Randomly cut springs in a harmonic face-centred cubic lattice: the zero-point energy

Atoms of mass 1 on an infinite face-centred cubic lattice move in three dimensions. A spring along the unit vector d costs ½K(d·(x_i − x_j))², with K = 1 to first neighbours (6 springs per atom). Independently, with probability 2/3, each spring is removed.
Bound the quantum ground-state energy per atom, e, with ħ = 1.

Bounds and ranges, including those in percent, are rounded outwards (lower ends down, upper ends up). Gaps and other percentages come from the printed bounds.

Let ξ = 1 or 0 be the factor on a spring's stiffness, so that ξ_k = ⟨ξᵏ⟩ = 1/3 for every k ≥ 1. With D the force-constant matrix in mass-weighted coordinates, e = ½ tr √D per atom. This is 2.89205 to 2.89263 if every ξ = 1, and 0 if every ξ = 0. It is jointly concave in the ξ's and, as a trace norm, jointly convex in their square roots. By Jensen's inequality, the uniform crystal with ξ = 1/3 gives e ≤ 1.671, and that with ξ = 1/9 = ⟨√ξ⟩² gives e ≥ 0.964. The latter is also the energy of two pure domains, up to rounding.

At most μ₀ = 2 modes per atom can have ω > 0. The moments μ_k = tr Dᵏ per atom are sums over closed walks on the springs. Staying on one has the weight K(1/m_i + 1/m_j), and stepping to another at the same atom ±K/m times the cosine of their angle. Using one spring j times brings a factor ξ_j:
μ₁ = 12ξ₁ = 4
μ₂ = 24ξ₂ + 36ξ₁² = 12
μ₃ = 48ξ₃ + 216ξ₁ξ₂ + 78ξ₁³ = 386/9
μ₄ = 96ξ₄ + 576ξ₁ξ₃ + 306ξ₂² + 1020ξ₁²ξ₂ + 111ξ₁⁴ = 4567/27

Now 2e sums ω over the modes, and μ_k sums ω²ᵏ. By Hölder's inequality, e ≤ ½√(μ₀μ₁) ≤ 1.4143 and e ≥ ½√(μ₁³/μ₂) ≥ 1.1547. Polynomials that are nonnegative for ω ≥ 0 and have no odd power beyond ω, summed over the modes, do better:
(ω − 1)²(ω − 2)²(ω² + 6ω + 11) = ω⁶ − 12ω⁴ + 75ω² − 108ω + 44 ≥ 0, so 216e ≤ 44μ₀ + 75μ₁ − 12μ₂ + μ₃, or e ≤ 1.3282.
ω(ω − 1.5)²(ω − 2)²(244ω³ + 1708ω² + 4309ω + 4116) = 244ω⁸ − 3194ω⁶ + 16155.25ω⁴ − 47655ω² + 37044ω ≥ 0, so 74088e ≥ 47655μ₁ − 16155.25μ₂ + 3194μ₃ − 244μ₄, or e ≥ 1.2481.

Such polynomials with n double roots need the moments up to μ_2n, and the best roots are Gauss nodes. The moments are exact, from an expansion in the fluctuations of ξ with the listed number of terms.
n | μ_2n/μ_(2n−1) | terms | e ≥ | e ≤ | gap/upper bound | seconds from n − 1 to n
2 | 3.94 | 3567 | 1.255 | 1.328 | 5.5% | 0.007
3 | 4.40 | 77337 | 1.283 | 1.314 | 2.4% | 0.1
4 | 4.68 | 1605201 | 1.2947 | 1.3099 | 1.2% | 5
In all, 1.2947 ≤ e ≤ 1.3099.

The random mixture lies 34.2% to 35.9% above two pure domains. At other probabilities, with n = 3:
probability | μ₁ | μ₂ | e ≥ | e ≤ | excess over domains
0.1 | 10.8 | 50.76 | 2.7020 | 2.7232 | 3.7% to 4.7%
0.25 | 9 | 38.25 | 2.404 | 2.442 | 10.8% to 12.6%
0.5 | 6 | 21 | 1.795 | 1.887 | 24.1% to 30.5%
0.75 | 3 | 8.25 | 0.9924 | 1.0054 | 37.2% to 39.1%
0.9 | 1.2 | 2.76 | 0.41489 | 0.41575 | 43.4% to 43.8%